The order of the low levels of N₂¹²⁺ at R = 1 bohr

Two electrons move in the continuum around fixed nuclei: N(1) and N(2) are a distance R apart, where R = 1. In atomic units Ĥ = h₁ + h₂ + 1/r₁₂, with h = −∇²/2 − 7/r_N(1) − 7/r_N(2). Energies omit the nuclear repulsion, 49/1 = 49. The point group is D∞h, of whose rotations about the z axis only multiples of 45° are used to sort the states. Levels are numbered 1¹Σg⁺, 2¹Σg⁺, … in each sector. How much of their order can be proved?

Bounds are rounded outwards (lower ones down, upper ones up). Gaps come from the printed numbers.

The states of h below −4.4 are counted by the eigenvalues above 1 of its Birman–Schwinger kernel. Expanding that in 1300 Sturmians, with a bound on the rest, shows that eigenvalue number 32 is at most 0.979, so there are only 31: 6×σg + 5×σu + 4×πu + 2×πg + 2×δg + δu + φu. Gaussian orbitals |i⟩ approximate those, and πu + 2×σg + πg + 2×σu more allow for correlation. Bounds on their residuals prove h ≥ Σ eᵢ|i⟩⟨i| − 4.4(1 − P), where P projects on all 39. These are the main ones used below, with their radius about the centre of charge and their e:

orbital | √⟨r²⟩ | e
1σg | 0.540 | −31.791
1σu | 0.552 | −31.335
2σg | 0.554 | −15.116
1πu | 0.730 | −13.556
3σg | 1.0 | −11.432
1πg | 0.87 | −10.967
2σu | 1.1 | −10.760

Without repulsion a configuration has its bare energy, the sum of its e. A state with an electron outside P is only known to lie above −31.791 − 4.4 = −36.191, a ceiling on every bound from these orbitals. Bazley's projection restores part of the repulsion: by Cauchy–Schwarz, 1/r₁₂ is at least the operator that is (Q r₁₂ Q)⁻¹ on a set Q of configurations and 0 elsewhere, so that replacement lowers every level. Here Q holds all 1521 products, and the true Ĥ in the same space gives upper bounds (18 s). Each gap is relative to the level's distance below the one-electron ion at −31.774.

level | leading configuration (uncertified) | its bare energy | lower | upper | gap
1¹Σg⁺ | (1σg)² 64% | −31.791 − 31.791 = −63.582 | −62.181 | −62.134 | 0.15%
1³Σu⁺ | 1σg 1σu over 99% | −31.791 − 31.335 = −63.126 | −62.101 | −62.063 | 0.13%
1¹Σu⁺ | 1σg 1σu 99% | −31.791 − 31.335 = −63.126 | −59.353 | −58.875 | 1.8%
2¹Σg⁺ | (1σu)² 64% | −31.335 − 31.335 = −62.670 | −59.268 | −58.798 | 1.7%
1³Σg⁺ | 1σg 2σg over 99% | −31.791 − 15.116 = −46.907 | −45.372 | −45.318 | 0.40%
3¹Σg⁺ | 1σg 2σg 98% | −31.791 − 15.116 = −46.907 | −45.119 | −44.961 | 1.2%
2³Σu⁺ | 1σu 2σg over 99% | −31.335 − 15.116 = −46.451 | −44.922 | −44.865 | 0.44%
2¹Σu⁺ | 1σu 2σg 98% | −31.335 − 15.116 = −46.451 | −44.696 | −44.555 | 1.1%
1³Πu | 1σg 1πu 98% | −31.791 − 13.556 = −45.347 | −44.059 | −44.014 | 0.37%
1¹Πu | 1σg 1πu 97% | −31.791 − 13.556 = −45.347 | −43.970 | −43.898 | 0.59%
1³Πg | 1σu 1πu 97% | −31.335 − 13.556 = −44.891 | −43.605 | −43.560 | 0.38%
1¹Πg | 1σu 1πu 94% | −31.335 − 13.556 = −44.891 | −43.574 | −43.514 | 0.51%
2³Σg⁺ | 1σg 3σg 91% | −31.791 − 11.432 = −43.223 | −42.224 | −42.191 | 0.32%
4¹Σg⁺ | 1σg 3σg 86% | −31.791 − 11.432 = −43.223 | −42.170 | −42.123 | 0.45%
3¹Σu⁺ | 1σu 3σg 59% | −31.335 − 11.432 = −42.767 | −41.934 | −41.907 | 0.27%
3³Σu⁺ | 1σu 3σg 62% | −31.335 − 11.432 = −42.767 | −41.917 | −41.887 | 0.30%
2³Πg | 1σg 1πg 96% | −31.791 − 10.967 = −42.758 | −41.451 | −41.375 | 0.79%
2¹Πg | 1σg 1πg 93% | −31.791 − 10.967 = −42.758 | −41.336 | −41.197 | 1.5%
4³Σu⁺ | 1σg 2σu 61% | −31.791 − 10.760 = −42.551 | −41.194 | −41.139 | 0.59%

The same calculation puts every other level at −41.019 or above, so exactly 7·1 + 3·2 + 6·3 + 3·6 = 49 states lie lower, counting each level's spin and spatial degeneracy. The proved order is 1¹Σg⁺ < 1³Σu⁺ < {1¹Σu⁺, 2¹Σg⁺} < 1³Σg⁺ < 3¹Σg⁺ < 2³Σu⁺ < 2¹Σu⁺ < 1³Πu < 1¹Πu < {1³Πg, 1¹Πg} < 2³Σg⁺ < 4¹Σg⁺ < {3¹Σu⁺, 3³Σu⁺} < 2³Πg < 2¹Πg < 4³Σu⁺, with overlapping enclosures in braces.

Separate Temple–Lehmann bounds with correlated Gaussians narrow 1¹Σg⁺ to [−62.135976, −62.135947], 1³Σu⁺ to [−62.0644509, −62.0644377] and 2¹Σg⁺ to [−58.815247, −58.815177]. That sharpens the order to 1¹Σg⁺ < 1³Σu⁺ < 1¹Σu⁺ < 2¹Σg⁺ < 1³Σg⁺ < 3¹Σg⁺ < 2³Σu⁺ < 2¹Σu⁺ < 1³Πu < 1¹Πu < {1³Πg, 1¹Πg} < 2³Σg⁺ < 4¹Σg⁺ < {3¹Σu⁺, 3³Σu⁺} < 2³Πg < 2¹Πg < 4³Σu⁺.

Where one configuration makes up at least half of both a triplet and a singlet of the same symmetry, the best of these enclosures test Hund's rule. The means are those of the pure configuration in each spin:

configuration | levels | ⟨r₁₂⟩ | ⟨1/r₁₂⟩ | singlet − triplet | lower level
1σg 1σu | 1³Σu⁺, 1¹Σu⁺ | 1.01, 0.314 | 1.03, 4.36 | [2.7114377, 3.1894509] | triplet
1σg 2σg | 1³Σg⁺, 3¹Σg⁺ | 0.727, 0.699 | 1.60, 1.99 | [0.199, 0.411] | triplet
1σu 2σg | 2³Σu⁺, 2¹Σu⁺ | 0.748, 0.695 | 1.60, 1.94 | [0.169, 0.367] | triplet
1σg 1πu | 1³Πu, 1¹Πu | 0.864, 0.825 | 1.38, 1.55 | [0.044, 0.161] | triplet
1σu 1πu | 1³Πg, 1¹Πg | 0.856, 0.846 | 1.40, 1.52 | [−0.014, 0.091] | undecided
1σg 3σg | 2³Σg⁺, 4¹Σg⁺ | 1.08, 1.06 | 1.15, 1.31 | [0.021, 0.101] | triplet
1σu 3σg | 3³Σu⁺, 3¹Σu⁺ | 1.08, 1.07 | 1.16, 1.30 | [−0.047, 0.010] | undecided
1σg 1πg | 2³Πg, 2¹Πg | 0.941, 0.927 | 1.34, 1.51 | [0.039, 0.254] | triplet